Density-matrix bounds for SnN as its bond stretches, (7e, 7o)

The bond length is set to r = 1.7, 1.98, 2.4, 2.9, 3.4, 4 and 5 Å. At each point H is the Coulomb Hamiltonian of 7 electrons in the 7 natural orbitals of a ²B₁ CASSCF/def2-SVP (core potential on Sn) solution, with 11 inner orbitals (6 a₁, 1 a₂, 2 b₁, 2 b₂) kept full. This finite model is defined by its integrals in double precision, and its lower bounds say nothing about the continuum.

Orbitals at 1.98 Å (C2v labels; main atomic weights):
1 (a₁): σ on Sn; Sn 5s 85%, N 2p 10%
2 (a₁): σ; N 2p 59%, Sn 5p 32%
3 (b₂): π; N 2p 62%, Sn 5p 37%
4 (b₁): π; N 2p 84%, Sn 5p 15%
5 (b₂): π*; Sn 5p 60%, N 2p 38%
6 (a₁): σ*; Sn 5p 51%, N 2p 22%, non-valence 11%
7 (b₁): π*; Sn 5p 80%, N 2p 15%

E(r) is H's lowest doublet eigenvalue, in millihartree (mEh) from −267.619 hartree. The correlation energy will mean its depth below Φ, the high-spin determinant of these orbitals with most weight in that state. How do the lower bounds hold up along this path, and what do they prove about its shape?

Energy bounds are rounded outwards (lower ones down, upper ones up). The gaps and percentages that follow come from the printed numbers, and are rounded up where marked ≤.

⟨H⟩ is linear in the one- and two-electron density matrices (the moments), so its minimum under conditions that every state obeys is a lower bound, here certified in interval arithmetic. The minimizing moments are called the optimum. With annihilators a, occupations n = a†a and their total N, ⟨B†B⟩ ≥ 0 for any linear combination B of monomials aa (D), a†a† (Q) or a†a (G). For aaa (T1) or a†aa (T2), the three-electron terms cancel in ⟨B†B + BB†⟩ ≥ 0. With S_z = S = 1/2, the sum rules are ⟨X(N↑ − 4)⟩ = ⟨X(N↓ − 3)⟩ = ⟨XS₊⟩ = 0 for X = 1 or a†a.

Full CI gives the trial state Ψ (²B₁), which is numerically exact, so the gaps below are the lower bounds' own slack.
r | natural occupations | weight of Φ | correlation energy | E ≤
1.7 Å | 1.98 1.97 1.92 0.98 0.08 0.04 0.03 | 0.92 | 91.5 | −57.043
1.98 Å | 1.97 1.95 1.84 0.98 0.16 0.05 0.05 | 0.86 | 115 | −114.817
2.4 Å | 1.96 1.87 1.56 0.99 0.44 0.13 0.05 | 0.66 | 162 | −92.336
2.9 Å | 1.96 1.61 1.23 1.00 0.77 0.39 0.04 | 0.38 | 243 | −66.706
3.4 Å | 1.97 1.34 1.09 1.00 0.91 0.66 0.03 | 0.23 | 322 | −60.125
4 Å | 1.97 1.16 1.03 1.00 0.97 0.84 0.03 | 0.17 | 391 | −58.616
5 Å | 1.97 1.05 1.01 1.00 0.99 0.95 0.03 | 0.13 | 455 | −58.119
At 2.9 Å, 3.4 Å, 4 Å and 5 Å, Φ is a poor reference. It may lie well above the Hartree–Fock determinant, which would make the relative gaps there look smaller.

Lower bounds, with each gap as a share of the correlation energy:
r | DQ | DQG | DQG+T1 | DQG+T1+T2
1.7 Å | −799 (811%) | −75.21 (20%) | −64.25 (7.9%) | −57.647 (0.66%)
1.98 Å | −1061 (823%) | −136.1 (19%) | −123.74 (7.8%) | −115.968 (1.0%)
2.4 Å | −1345 (773%) | −111.63 (12%) | −101.38 (5.6%) | −94.192 (1.1%)
2.9 Å | −1557 (613%) | −78.47 (4.8%) | −71.12 (1.8%) | −67.690 (0.40%)
3.4 Å | −1688 (506%) | −67.32 (2.2%) | −61.363 (0.38%) | −60.377 (0.078%)
4 Å | −1801 (446%) | −63.01 (1.1%) | −58.821 (0.052%) | −58.649 (0.0084%)
5 Å | −1941 (414%) | −61.50 (0.74%) | −58.135 (0.0035%) | −58.121 (≤ 0.00044%)
mean seconds | 0.3 | 0.6 | 1.3 | 6.8

Next is the DQG optimum, uncertified. An eigenvalue is the least value of a condition's mean square over B with coefficients of norm 1 (– if above −10⁻⁵). At 1.7 Å, 1.98 Å and 2.4 Å another doublet is so close that the optimum may resemble a mixture of states.
r | DQG gap | largest difference from Ψ's occupations | T1 eigenvalue | T2 eigenvalue | gap closed by T1
1.7 Å | 18.167 | 0.35 | −0.019 | −0.034 | 60%
1.98 Å | 21.283 | 0.28 | −0.024 | −0.042 | 58%
2.4 Å | 19.294 | 0.075 | −0.029 | −0.036 | 53%
2.9 Å | 11.764 | 0.033 | −0.031 | −0.051 | 62%
3.4 Å | 7.195 | 0.052 | −0.042 | −0.071 | 83%
4 Å | 4.394 | 0.035 | −0.052 | −0.086 | 95%
5 Å | 3.381 | 0.021 | −0.049 | −0.081 | 99.5%

At 1.98 Å, where the DQG gap is largest in mEh, Ψ has the leading weights |2221000⟩ 0.864, |2201200⟩ 0.048, |2211100⟩ 0.018 (digits are occupations of that point's natural orbitals, in order). The DQG optimum violates T1, for example on orbitals 3 [π] and 5 [π*]. For B = a₅↑a₃↓a₃↑ (braces are anticommutators), {B†, B} = n₃↑n₃↓n₅↑ + (1−n₃↑)(1−n₃↓)(1−n₅↑) = 1 − n₃↑ − n₃↓ − n₅↑ + n₃↑n₃↓ + n₃↑n₅↑ + n₃↓n₅↑ has the mean 0.003 in Ψ, but −0.015 in that optimum. Alone, this inequality gains next to nothing.

That optimum also violates T2, for example on orbitals 3, 4 [π] and 7 [π*]. For B = a†₃↓a₇↑a₄↑, {B†, B} = (1−n₃↓)n₄↑n₇↑ + n₃↓(1−n₄↑)(1−n₇↑) = n₃↓ − n₃↓n₄↑ − n₃↓n₇↑ + n₄↑n₇↑ has the mean 0.004 in Ψ, but −0.012 in that optimum. Alone, this inequality gains next to nothing.

At 5 Å, Ψ has the leading weights |2111110⟩ 0.163, |2221000⟩ 0.134, |2201200⟩ 0.131. The DQG optimum violates T1, for example on orbitals 2 [σ], 3 [π] and 5 [π*]. Take B₁ = a₅↓a₃↑a₂↓ and B₂ = a₅↑a₃↓a₂↓.
rounded mean of | Ψ | DQG
{B₁†, B₁} = n₂↓n₃↑n₅↓ + (1−n₂↓)(1−n₃↑)(1−n₅↓) = 1 − n₂↓ − n₃↑ − n₅↓ + n₂↓n₃↑ + n₂↓n₅↓ + n₃↑n₅↓ | 0.056 | 0.154
{B₂†, B₂} = n₂↓n₃↓n₅↑ + (1−n₂↓)(1−n₃↓)(1−n₅↑) | 0.055 | 0.004
{B₁†, B₂} = [n₂↓ + (1−n₂↓)]a†₃↑a†₅↓a₅↑a₃↓ = a†₃↑a†₅↓a₅↑a₃↓ | 0.055 | 0.079
In the last column the cross term's size exceeds the Cauchy–Schwarz limit √(0.154×0.004) = 0.025. For B = B₁ − 2B₂, ⟨B†B + BB†⟩ = 0.154 + 4×0.004 − 4×0.079 = −0.146, against 0.056 in Ψ. Alone, this 2×2 block gains next to nothing.

One point's lower bound and another's upper bound enclose E(5 Å) − E(1.98 Å), which the trial energies put at 56.698.
conditions | at least | at most | width over that
DQG | −61.50 − (−114.817) = 53.317 | −58.119 − (−136.1) = 77.981 | 44%
DQG+T1 | −58.135 − (−114.817) = 56.682 | −58.119 − (−123.74) = 65.621 | 16%
DQG+T1+T2 | −58.121 − (−114.817) = 56.696 | −58.119 − (−115.968) = 57.849 | 2.0%
DQG proves that 1.98 Å is the lowest of these points in this orbital space, whereas DQ cannot rule out 1.7 Å, 2.4 Å, 2.9 Å, 3.4 Å, 4 Å or 5 Å.